The 5fσ level of BH⁵⁺ at R = 1.5 bohr

An electron in ℝ³ has H = −½Δ − 5/r_A − 1/r_B in atomic units, with A and B fixed 1.5 apart. In ξ = (r_A+r_B)/1.5 and η = (r_B−r_A)/1.5, 5fσ has axial angular momentum m = 0, one node in ξ and 3 nodes in η. We enclose the 5fσ eigenvalue E.

Bounds are rounded outwards (lower ones down, upper ones up). Gaps and percentages come from the printed numbers, unless stated otherwise.

At R = 0 the level is the 5f state of charge 6, at −18/25. 2sσ, 3pσ, 4dσ and 5fσ never cross, so at large R they end at −25/8 (n = 2 on A), −25/18 (n = 3 on A), −25/32 (n = 4 on A) and −1/2 (n = 5 on A), 5fσ with parabolic numbers n₁ = 1, n₂ = 3. The united-atom series −18/25 − (8/875)R² estimates −0.7406, without proof.

With E = −(8/9)p², 2r_Ar_B(H−E) splits into
X = −∂(ξ²−1)∂ + p²(ξ²−1) − 9ξ on ξ > 1 and Y = −∂(1−η²)∂ + p²(1−η²) − 6η on |η| < 1.
Let α be X's second eigenvalue, and β Y's fourth. Both grow with p, and they cancel at the p of 5fσ. So any p and λ with α ≥ λ ≥ −β prove E ≥ −(8/9)p², and the reverse inequalities prove the reverse.

For a lower bound take p = 0.92 and λ = −12.8, and put ν = 9/2p = 225/46 and x = 1.84(ξ−1). Expand in Laguerre functions, f = e^(−x/2) Σ cₖLₖ(x). X is the diagonal 3.68(k+1/2) − ν(ν−1) − 9, plus D†D with D = x d/dx + x/2 − 179/46. D†D is a sum of squares that link neighbouring k. Dropping the squares that reach k ≥ 4 can only lower X + 12.8. It leaves a diagonal tail ≥ 1.32 and this form, exact in the proof and rounded here:
−13.39c₀² − 9.714c₁² − 6.034c₂² − 2.354c₃² + (3.891c₀ + c₁)² + (2.891c₁ + 2c₂)² + (1.891c₂ + 3c₃)².
Gaussian elimination, here and below on the exact form, gives the pivots 1.75 (c₀), −9.01 (c₁), 5.25 (c₂), 0.518 (c₃). Each negative one counts an eigenvalue under λ, and with one negative pivot, α ≥ −12.8.

On series Σ (2l+1)uₗPₗ(η) of Legendre polynomials, Y − 12.8 has the form Σ [(2l+1)(l²+l−18.8)uₗ² + 6(l+1)(uₗ−uₗ₊₁)² + 0.8464(l+1)(l+2)(uₗ−uₗ₊₂)²/(2l+3)]. Dropping the squares that reach l ≥ 7 leaves a tail ≥ 37.2 and this symmetric 7×7 band matrix:
l | diagonal | to l+1 | to l+2 | pivot
0 | −12.24 | −6 | −0.5643 | −12.2
1 | −31.38 | −12 | −1.016 | −28.4
2 | −31.98 | −18 | −1.451 | −27.1
3 | −2.703 | −24 | −1.881 | 8.73
4 | 68.56 | −30 | −2.308 | 7.71
5 | 191.1 | −36 | – | 32.1
6 | 339.9 | – | – | 272
With 3 negative pivots, β ≥ 12.8 and E ≥ −(8/9)(0.92)² ≥ −0.753.

For an upper bound keep every square, but set the coefficients with k ≥ 4 or l ≥ 7 to zero, which can only raise α and β. At p = 0.91, λ = −12.85 and ν = 450/91, X + 12.85 gives
−13.84c₀² − 10.20c₁² − 6.559c₂² − 2.919c₃² + (3.945c₀ + c₁)² + (2.945c₁ + 2c₂)² + (1.945c₂ + 3c₃)² + (0.9451c₃)²,
with pivots 1.72 (c₀), −9.55 (c₁), 4.86 (c₂), −0.0337 (c₃), so α < −12.85. Y − 12.85 gives Σ [(2l+1)(l²+l−18.85)uₗ² + 6(l+1)(uₗ−uₗ₊₁)² + 0.8281(l+1)(l+2)(uₗ−uₗ₊₂)²/(2l+3)]:
l | diagonal | to l+1 | to l+2 | pivot
0 | −12.30 | −6 | −0.5521 | −12.3
1 | −31.56 | −12 | −0.9937 | −28.6
2 | −32.28 | −18 | −1.420 | −27.4
3 | −3.116 | −24 | −1.840 | 8.20
4 | 68.03 | −30 | −2.258 | 3.04
5 | 193.2 | −36 | – | −214
6 | 384.3 | – | – | 401
With 4 negative pivots, β < 12.85 and E < −0.736.

Keeping N Laguerre and L Legendre terms, and tuning p, gives these bounds on E. The spreads are the distances between the two bounds on α, and on β, at the true p.
N | L | α spread | β spread | lower | upper | gap/(−E) | time
0 | 0 | – | – | −2.01 | none | – | 6 ms
3 | 5 | 4 | 0.7 | −0.839 | −0.606 | 31% | 9 ms
4 | 7 | 0.1 | 0.002 | −0.7467 | −0.7387 | 1.1% | 7 ms
5 | 7 | 7×10⁻⁵ | 0.002 | −0.746189 | −0.746107 | 0.011% | 8 ms
5 | 9 | 7×10⁻⁵ | 3×10⁻⁷ | −0.7461132 | −0.7461098 | 0.00046% | 7 ms
6 | 9 | 2×10⁻⁶ | 3×10⁻⁷ | −0.74611264 | −0.74611251 | 1.7×10⁻⁵% | 8 ms
8 | 11 | 2×10⁻⁸ | <10⁻¹¹ | −0.74611260050 | −0.74611259961 | 1.2×10⁻⁷% | 7 ms
The first row, with no squares, solves 6p + 4.5/p − 20.25/p² = 3. With long cuts but one whole group of squares omitted, the bound is −1.37 without 6(1−η) (84% too low), −1.21 without D†D (62% too low) and −0.767 without p²(1−η²) (2.8% too low). The estimate −0.7406 was 0.74% too high.

Uncertified, the eigenfunctions of X and Y for 5fσ have ⟨ξ⟩ = 3.570, ⟨ξ²⟩ = 18.39, ⟨η⟩ = −0.139 and ⟨η²⟩ = 0.527. So ⟨1/r_A⟩ = (4/3)(3.570 − 0.139)/(18.39 − 0.527) = 0.256, ⟨1/r_B⟩ = (4/3)(3.570 + 0.139)/(18.39 − 0.527) = 0.277. Their unrounded values give ⟨−½Δ⟩ = 0.811 and, by the virial theorem, dE/dR = −0.043.

Changing the number of η nodes from 3, cuts that reach a gap of 0.01% before rounding give:
level | ξ, η nodes | p | N | L | E
2sσ | 1, 0 | 2.0 | 4 | 7 | [−3.5916, −3.5915]
3pσ | 1, 1 | 1.5 | 3 | 7 | [−1.8936, −1.8934]
4dσ | 1, 2 | 1.2 | 4 | 7 | [−1.2422, −1.2420]
5fσ | 1, 3 | 0.92 | 5 | 8 | [−0.74612, −0.74610]
6gσ | 1, 4 | 0.75 | 6 | 8 | [−0.50578, −0.50576]